Weighted Anderson clusters for a spin-1 Heisenberg strip with four sites, two triangles and one pendant spin per cell

Each cell n ∈ ℤ has spins aₙ, bₙ, cₙ and dₙ of length 1 (ħ = 1), and

H = Σₙ [aₙ·bₙ + aₙ·cₙ + aₙ·aₙ₊₁ + bₙ·cₙ + cₙ·dₙ + cₙ·aₙ₊₁].

Bound the ground-state energy per cell, e, by sharing each coupling among its copies in a finite cluster, equally and then optimally.

Gaps come from the printed, rounded bounds.

If the translates of K add up to H, then e is at least K's lowest level. All bounds are verified and rounded outwards. On the consecutive sites a₁, b₁, c₁, d₁, a₂ (written a₁…a₂), equal shares give

K = a₁·b₁ + a₁·c₁ + a₁·a₂ + b₁·c₁ + c₁·d₁ + c₁·a₂.

The lowest sectors of K begin at −5 for total spin 0 (6 multiplets), −6 for 1 (15), −5 for 2 (15) and −3 for 3 (10). So e ≥ −6.

On a₁…b₂, equal shares give

K = (1/2) (a₁·b₁ + a₂·b₂) + a₁·c₁ + a₁·a₂ + b₁·c₁ + c₁·d₁ + c₁·a₂.

The lowest sectors of K begin at −5.871 for total spin 0 (15 multiplets), −5.788 for 1 (36), −5.536 for 2 (40) and −4.726 for 3 (29). So e ≥ −5.871.

The lowest multiplet has ⟨a₁·b₁⟩ = −1.42 and ⟨a₂·b₂⟩ = −1.27. To first order, moving part of a positive coupling to a copy with a higher mean raises the level. Optimizing and rounding gives

K = 0.37 a₁·b₁ + 0.63 a₂·b₂ + a₁·c₁ + a₁·a₂ + b₁·c₁ + c₁·d₁ + c₁·a₂.

The lowest sectors of K begin at −5.856 for total spin 0, −5.855 for 1, −5.698 for 2 and −4.827 for 3. So e ≥ −5.856.

Matrix-product states of bond dimension χ give e ≤ −5.103 (χ = 2), −5.384 (χ = 4), −5.459 (χ = 8), −5.483 (χ = 16), −5.488 (χ = 32) and −5.489 (χ = 48). For 5 of the 10 clusters tried, picked by their results, the table has the lower bound with equal shares, that level's total spin, and the bound with optimized shares. A gap is the distance to −5.489 as a fraction of |e| ≈ 5.489.

cluster | spins | states | equal shares | total spin | gap | optimized | gap | time
a₁…a₂ | 5 | 243 | −6 | 1 | 9.3% | −6 | 9.3% | 0.02 s
a₁…b₂ | 6 | 729 | −5.871 | 0 | 7.0% | −5.856 | 6.7% | 0.04 s
a₁…c₂ | 7 | 2187 | −6.220 | 0 | 13% | −5.823 | 6.1% | 0.1 s
a₁…d₂ | 8 | 6561 | −6.129 | 0 | 12% | −5.823 | 6.1% | 0.3 s
a₁…a₃ | 9 | 19683 | −5.713 | 1 | 4.1% | −5.630 | 2.6% | 0.8 s

So −5.630 ≤ e ≤ −5.489. The lower bound comes from the row a₁…a₃, whose shares are listed below. On a₁…c₂ optimizing gains 0.397. With the rest kept equal, reweighting aₙ·bₙ alone recovers 69% of the unrounded gain; aₙ·cₙ alone, 46%; bₙ·cₙ alone, under 0.1% (separate gains need not add up).

On a₁…a₃, the rounded shares below, listed from left to right, prove e ≥ −5.630. At the optimum, some state of the lowest level gives all copies of a term one mean. The means are uncertified.

term | copies' means at equal shares | new shares | common mean at the optimum | trial state
aₙ·bₙ | −1.62, −1.20 | 0.22, 0.78 | −1.318 | −1.269
aₙ·cₙ | 0.70, 0.61 | 0.53, 0.47 | 0.612 | 0.589
aₙ·aₙ₊₁ | −1.22, −1.20 | 0.55, 0.45 | −1.171 | −1.066
bₙ·cₙ | −1.00, −1.17 | 0.51, 0.49 | −1.140 | −1.137
cₙ·dₙ | −1.66, −1.50 | 0.63, 0.37 | −1.600 | −1.600
cₙ·aₙ₊₁ | −0.98, −1.17 | 0.74, 0.26 | −1.012 | −1.006

With coupling J on cₙ·aₙ₊₁, the cluster a₁…b₂ has these rounded best shares. The upper bounds use χ ≤ 16.

J | equal-share bound | shares of aₙ·bₙ | e ≥ | e ≤
0.25 | −5.556 | 0.75, 0.25 | −5.450 | −4.980
0.5 | −5.541 | 0.55, 0.45 | −5.517 | −5.082
1.5 | −6.432 | 0.26, 0.74 | −6.383 | −6.055
2 | −7.106 | 0.2, 0.8 | −7.020 | −6.725